Li²⁺ in a spherical cavity with a screening cloud: Temple and Lehmann bounds

In atomic units, H = −½∇² − 3/r + 3 − (4/9)r² acts in the 3D continuum region r < 1.5, with ψ = 0 at r = 1.5. The terms after the first two are the potential of a uniform cloud of charge −3 that fills the ball. Enclose E, the second level with ℓ = 0. Levels are counted within that sector.

Bounds, including intermediate ones, are rounded outwards (lower ones down, upper ones up). Gaps and percentages come from the printed numbers.

If E < ρ ≤ E₃, the third level, then (H − E)(H − ρ) ≥ 0. That gives Temple's E ≥ ⟨H⟩ − variance/(ρ − ⟨H⟩) whenever ⟨H⟩ < ρ. The terms 3 − (4/9)r² are at least 2. Removing the wall at r = 1.5 lowers every level, to the Coulomb level n = 3, so E₃ ≥ −3²/(2·3²) + 2 = 1.500. A share 0.48 of the kinetic energy holds −3/r above its level n = 1, −4.5/0.48. The other 0.52 sees the empty cavity, whose third level exceeds 19.73, so E₃ ≥ 0.52·19.73 − 4.5/0.48 + 2 ≥ 2.884. The tangent 3/r ≤ (1/8)/r² + 18 turns the empty cavity's Bessel order 1/2 into 0. That function's third positive zero exceeds 8.653, so E₃ ≥ 8.653²/4.5 − 18 + 2 ≥ 0.6387. For a higher floor, a polynomial with two nodes whose local energy Hψ/ψ is proved to exceed 15.1 shows that E₃ does too. Rounding down, take ρ = 15.

Put r = 1.5x and write the radial function as f(x). On 0 < x < 1,
  Hf = [−2x f″ − 4f′ − (18 − 27x + 9x³)f]/(9x).
The measure is x² dx, and f needs f(1) = 0. The first three basis functions are
  f₁ = 1 − x,  Hf₁ = −(14/9)/x + 5 − 3x − x² + x³
  f₂ = x − x²,  Hf₂ = −(4/9)/x − 2/3 + 5x − 3x² − x³ + x⁴
  f₃ = x² − x³,  Hf₃ = −4/3 + (2/3)x + 5x² − 3x³ − x⁴ + x⁵
i, j | ⟨fᵢ, fⱼ⟩ | ⟨fᵢ, Hfⱼ⟩ | ⟨Hfᵢ, Hfⱼ⟩
1, 1 | 1/30 | −2/945 | 4031/11340
1, 2 | 1/60 | 109/7560 | 5087/22680
2, 2 | 1/105 | 79/3780 | 191/891
1, 3 | 1/105 | 17/1260 | 4661/31185
2, 3 | 1/168 | 23/1260 | 51077/249480
3, 3 | 1/252 | 59/3465 | 128927/540540

The 2×2 secular equation 252ε² − 1244ε − 1601 = 0 has roots −1.0595 and 5.9961 (rounded up), so E ≤ 5.9961. Lehmann's vector, which maximizes the Temple bound, is near
  f = 2f₁ − 5f₂ = 2 − 7x + 5x²,
  Hf = −(8/9)/x + 40/3 − 31x + 13x² + 7x³ − 5x⁴,
with ⟨H⟩ = 853/144 ≈ 5.92 and variance 25.16. Subtracting 25.16/9.08 ≈ 2.77 gives E ≥ 3.15.
The 3×3 secular equation 594ε³ − 12624ε² + 32157ε + 76628 = 0 has roots −1.4726, 4.9201 and 17.806 (rounded up), so E ≤ 4.9201. Lehmann's vector is near
  f = 11f₁ − 38f₂ + 22f₃ = 11 − 49x + 60x² − 22x³,
  Hf = −(2/9)/x + 51 − (625/3)x + 213x² − 17x³ − 60x⁴ + 22x⁵,
with ⟨H⟩ = 4007/813 ≈ 4.92866 and variance 0.1459. Subtracting 0.1459/10.07 ≈ 0.01449 gives E ≥ 4.9141.

More polynomials close the gap, which is given relative to Δ = E₃ − E ≈ 10.2:
functions | Ritz upper | Temple with Ritz's vector | Lehmann lower | gap/Δ | seconds
2 | 6.0 | 2.9 | 3.1 | 0.28 | 0.002
3 | 4.9201 | 4.8919 | 4.9148 | 5.2e-4 | 0.003
4 | 4.9172 | 4.9094 | 4.9159 | 1.3e-4 | 0.004
5 | 4.916548 | 4.916480 | 4.916532 | 1.6e-6 | 0.005
7 | 4.916544198 | 4.916543963 | 4.916544116 | 8.0e-9 | 0.008

The lower bound that each floor gives, with three functions:
floor | ρ | Lehmann
free atom | 1.5 | no bound
shared kinetic energy | 2.884 | no bound
inverse-square tangent | 0.6387 | no bound
local energy | 15.1 | 4.91503
At ρ = 15, raising the lower bound from 4.9148 to 4.916544116 closes 33% of the 3-function gap.

Local-energy bounds on the same level with ∂ψ/∂r = −σψ at r = 1.5:
σ | lower | upper
0 | 0.975 | 0.976
0.7 | 1.694 | 1.695
7 | 3.928 | 3.929
∞ (ψ = 0) | 4.916 | 4.917